An expectation value from energy bounds for a linear rotor in an axial field

(a) A linear rotor has H = L² + V with V = 4 cos θ, in units of its rotational constant. E₀ is its lowest energy. Enclose ⟨cos θ⟩₀, the average in the eigenstate of energy E₀.
(b) As in (a), with V = 6 cos θ.

Bounds are rounded outwards (lower ones down, upper ones up). Gaps and percentages come from the rounded numbers as printed.

(a) The ground state has no node, so work among functions of θ alone. Here ∇²ψ = ψ″ + ψ′ cot θ, with weight sin θ. With c = cos θ ∈ [−1, 1], V = 4c.

If H + λO ≥ e, then E₀ + λ⟨O⟩₀ ≥ e. With an upper bound on E₀, each sign of λ bounds ⟨O⟩₀ from one side. Here O = c. Take ψ = 1 − 7c/4 + c², so that ψ′ = (7/4 − 2c) sin θ. Averaging over the normalized measure, ⟨cⁿ⁺²⟩/⟨cⁿ⟩ = (n + 1)/(n + 3) and odd moments vanish, so ⟨c²⟩ = 1/3 and ⟨c⁴⟩ = 1/5. Then
  norm = ⟨c⁴ − 7c³/2 + 81c²/16 − 7c/2 + 1⟩ = 1/5 + 27/16 + 1 = 231/80
  kinetic = ⟨−4c⁴ + 7c³ + 15c²/16 − 7c + 49/16⟩ = −4/5 + 5/16 + 49/16 = 103/40
  potential = ⟨4c⁵ − 14c⁴ + 81c³/4 − 14c² + 4c⟩ = −14/5 − 14/3 = −112/15
and E₀ ≤ (103/40 − 112/15)/(231/80) = −1174/693 < −1.694. That decimal is used below.

For real W(θ), integrating ‖ψ′ + Wψ‖² by parts gives H = A†A + U, with A = d/dθ + W and U = V + div W − W², where div W = W′ + W cot θ. As A†A ≥ 0, H ≥ inf U, and a number lies under U if the difference can be written with no negative term.

With λ = 1, V becomes 5c. For W = (−3c/10 − 8/5) sin θ,
  div W = −9c²/10 − 16c/5 + 3/10 and W² = −9c⁴/100 − 24c³/25 − 247c²/100 + 24c/25 + 64/25
  U = 9c⁴/100 + 24c³/25 + 157c²/100 + 21c/25 − 113/50
  U + 241/100 = (c + 5/12)²[(c + 1)(9c/100 + 159/200) + 7/320] + (9c/1600 + 377/46080) ≥ 0
so H + O ≥ −241/100 = −2.41. Hence ⟨O⟩₀ ≥ (−241/100 + 1.694) = −179/250 = −0.716.

With λ = −1, V becomes 3c. For W = (−3c/16 − 9/8) sin θ,
  div W = −9c²/16 − 9c/4 + 3/16 and W² = −9c⁴/256 − 27c³/64 − 315c²/256 + 27c/64 + 81/64
  U = 9c⁴/256 + 27c³/64 + 171c²/256 + 21c/64 − 69/64
  U + 17/15 = (c + 1/3)²[(c + 1)(9c/256 + 93/256) + 37/2048] + (35/2048)(c + 13/15)² ≥ 0
so H − O ≥ −17/15 > −1.134. Hence ⟨O⟩₀ ≤ (−17/15 + 1.694)/(−1) = −841/1500 < −0.560.

So −0.716 ≤ ⟨cos θ⟩₀ ≤ −0.560, a gap of 48% of the observable's standard deviation (0.325). Numerically (uncertified) ⟨cos θ⟩₀ ≈ −0.6397. On the same scale the lower bound misses it by 23%, and the upper by 25%.

(b) With c = cos θ ∈ [−1, 1], V = 6c.

Take ψ = 1 − 5c/2 + 2c², so that ψ′ = (5/2 − 4c) sin θ. Averaging over the normalized measure, ⟨cⁿ⁺²⟩/⟨cⁿ⟩ = (n + 1)/(n + 3) and odd moments vanish, so ⟨c²⟩ = 1/3 and ⟨c⁴⟩ = 1/5. Then
  norm = ⟨4c⁴ − 10c³ + 41c²/4 − 5c + 1⟩ = 4/5 + 41/12 + 1 = 313/60
  kinetic = ⟨−16c⁴ + 20c³ + 39c²/4 − 20c + 25/4⟩ = −16/5 + 13/4 + 25/4 = 63/10
  potential = ⟨24c⁵ − 60c⁴ + 123c³/2 − 30c² + 6c⟩ = −12 − 10 = −22
and E₀ ≤ (63/10 − 22)/(313/60) = −942/313 < −3.009. That decimal is used below.

With λ = 2, V becomes 8c. For W = (−2c/5 − 53/25) sin θ,
  div W = −6c²/5 − 106c/25 + 2/5 and W² = −4c⁴/25 − 212c³/125 − 2709c²/625 + 212c/125 + 2809/625
  U = 4c⁴/25 + 212c³/125 + 1959c²/625 + 258c/125 − 2559/625
  U + 114/25 = (c + 1)[(c + 1/2)²(4c/25 + 689/625) + (171/625)(c + 5/6)²] ≥ 0
so H + 2O ≥ −114/25 = −4.56. Hence ⟨O⟩₀ ≥ (−114/25 + 3.009)/2 = −1551/2000 > −0.776.

With λ = −2, V becomes 4c. For W = (−7c/30 − 41/30) sin θ,
  div W = −7c²/10 − 41c/15 + 7/30 and W² = −49c⁴/900 − 287c³/450 − 136c²/75 + 287c/450 + 1681/900
  U = 49c⁴/900 + 287c³/450 + 167c²/150 + 283c/450 − 1471/900
  U + 1681/960 = (c + 5/12)²[(c + 1)(49c/900 + 581/1080) + 1771/43200] + (1/32)(c + 7/10)² + (533/691200 − 17c/97200) ≥ 0
so H − 2O ≥ −1681/960 > −1.752. Hence ⟨O⟩₀ ≤ (−1681/960 + 3.009)/(−2) < −0.628.

So −0.776 ≤ ⟨cos θ⟩₀ ≤ −0.628, a gap of 55% of the observable's standard deviation (0.269). Numerically (uncertified) ⟨cos θ⟩₀ ≈ −0.7084. On the same scale the lower bound misses it by 25%, and the upper by 30%.